Eight spin-polarized electrons in a two-dimensional parabolic dot

N = 8 spin-polarized electrons have H = Σ½(pᵢ² + rᵢ²) + ΣV(rᵢⱼ) on ℝ², in oscillator units, with V = 4/r for each of 28 pair distances r. The ratio of the oscillator length to the effective Bohr radius is thus 4. E is the ground-state energy.

Bounds are rounded outwards (lower ones down, upper ones up), and the constants in the Onsager bound in the safe direction. Gaps come from the printed numbers.

Filling shells gives 1 × 1 + 2 × 2 + 3 × 3 + 2 × 4 = 22 for V = 0, of which 21 is internal. Keeping fractions x of the internal kinetic energy and y of the trap leaves 21√(xy).

Tangent: convexity in r² gives 1/r ≥ 3/(2 × 3.5) − r²/(2 × 3.5³). Over 28 pairs that uses 8 × 4/3.5³ = 0.74636 of the trap, so E ≥ 1 + 21√0.25364 + 168/3.5, at least 59.57.

Pairs: give them 0.4 of the kinetic energy and 0.86 of the trap, as 0.8p²/8 + 0.86r²/16 + 4/r each. Its levels are certified to be at least 1.9329 in odd states. So E ≥ 1 + 21√(0.6 × 0.14) + 28 × 1.9329 ≥ 61.20. Giving them everything, as Hall and Post do, yields 60.66.

Onsager: centre a countercharge 8 on the centre of mass, ρ = 0, with surface density ∝ √(4.7² − ρ²). In the plane its potential is at least 6π(1 − ρ²/44.18)/4.7, and its self-energy is 19.2π/4.7. Spreading each electron on a sphere of radius 4.7/√24 costs at most √24/4.7. As field energy is positive, ΣV + 0.72622 × ½Σρᵢ² ≥ 4 × (19.250 − 8.339) up to rounding, so E ≥ 1 + 21√0.27378 + 43.644, at least 55.63.

From above, average the C(4, 2) determinants of least quanta at internal frequency Ω. By relative quanta q, with 1/r in units of √(πΩ/2):
q | pairs | ⟨1/r⟩ | product
1 | 259/16 | 1/2 | 8.094
3 | 77/8 | 3/8 | 3.609
5 | 35/16 | 5/16 | 0.684
The sum is 12.387, so the energy is 1 + 10.5(Ω + 1/Ω) + 62.099√Ω, and Ω = 0.43 gives E ≤ 70.66.

Relative to the shift 70.66 − 22, the gaps are 23% for the tangent, 19% for pairs and 31% for Onsager, so 61.20 ≤ E ≤ 70.66.

For other N:
N | free | tangent point | tangent bound | radius | Onsager | Ω | upper
4 | 8 | 2.85 | 17.52 | 4.1 | 14.26 | 0.51 | 19.95
7 | 18 | 3.35 | 47.20 | 4.55 | 43.00 | 0.44 | 55.54
9 | 26 | 3.6 | 72.94 | 4.85 | 69.53 | 0.41 | 87.03
16 | 61 | 4.3 | 194.93 | 5.7 | 203.04 | 0.36 | 239.70